Anticommutation bounds for the Kitaev model on a 2×5 grid

With Pauli matrices X, Y, Z on 10 sites, H is the sum of
−XᵢXⱼ on i–j = 1–2, 3–8, 4–9, 5–10, 6–7
−YᵢYⱼ on i–j = 1–6, 2–3, 4–5, 7–8, 9–10
−ZᵢZⱼ on i–j = 2–7, 3–4, 8–9
Bound its lowest eigenvalue E₀.

Bounds are rounded outwards (lower ones down, upper ones up). Percentages come from the printed bounds.

The 13 terms alone give E₀ ≥ −13×1 = −13. If strings P anticommute in pairs, (Σ cP)² = Σ c². Split H into such groups, and add up their minima:
  −X₁X₂ − Y₂Y₃ − Z₂Z₇ ≥ −√3
  −X₃X₈ − Y₇Y₈ − Z₈Z₉ ≥ −√3
  −X₄X₉ − Y₄Y₅ − Z₃Z₄ ≥ −√3
  −X₅X₁₀ − Y₉Y₁₀ ≥ −√2
  −X₆X₇ − Y₁Y₆ ≥ −√2
So E₀ ≥ −3×√3 − 2×√2 ≥ −8.025.

From above, take a stabilizer state with Y₁Y₆ = Y₂Y₃ = Y₄Y₅ = Y₇Y₈ = Y₉Y₁₀ = +1. The other 8 terms average 0, as each anticommutes with one of these (X₁X₂ with Y₁Y₆, X₃X₈ with Y₂Y₃, X₄X₉ with Y₄Y₅, X₅X₁₀ with Y₄Y₅, X₆X₇ with Y₁Y₆, Z₂Z₇ with Y₂Y₃, Z₃Z₄ with Y₂Y₃, Z₈Z₉ with Y₇Y₈). So E₀ ≤ −5×1 = −5.

Diagonalization certifies −7.82843 ≤ E₀ ≤ −7.82842. Relative to that upper bound, the groups are 2.5% off and the stabilizer state 36%. A moment bound minimizes ⟨H⟩ requiring only ⟨O†O⟩ ≥ 0, for O in the span of 1 and:
  the 30 single Paulis (9 moments after symmetry): no gain over −13
  the 13 terms, knowing only which anticommute (Lovász): E₀ ≥ −8.001, 2.2% off
  the terms, with their true products (44 moments): E₀ ≥ −8.001, 2.2% off
  + all strings on a site or bond (95 moments): E₀ ≥ −8.001, 2.2% off
  + products of touching terms (156 moments): E₀ ≥ −7.82843, <0.001% off
  + products of any two terms (366 moments, 0.2 s): E₀ ≥ −7.82843, <0.001% off

Uncertified means of each type of term:
term | Lovász | last relaxation | a ground state
XX | 0.634 | 0.650 | 0.650
YY | 0.634 | 0.596 | 0.596
ZZ | 0.554 | 0.535 | 0.535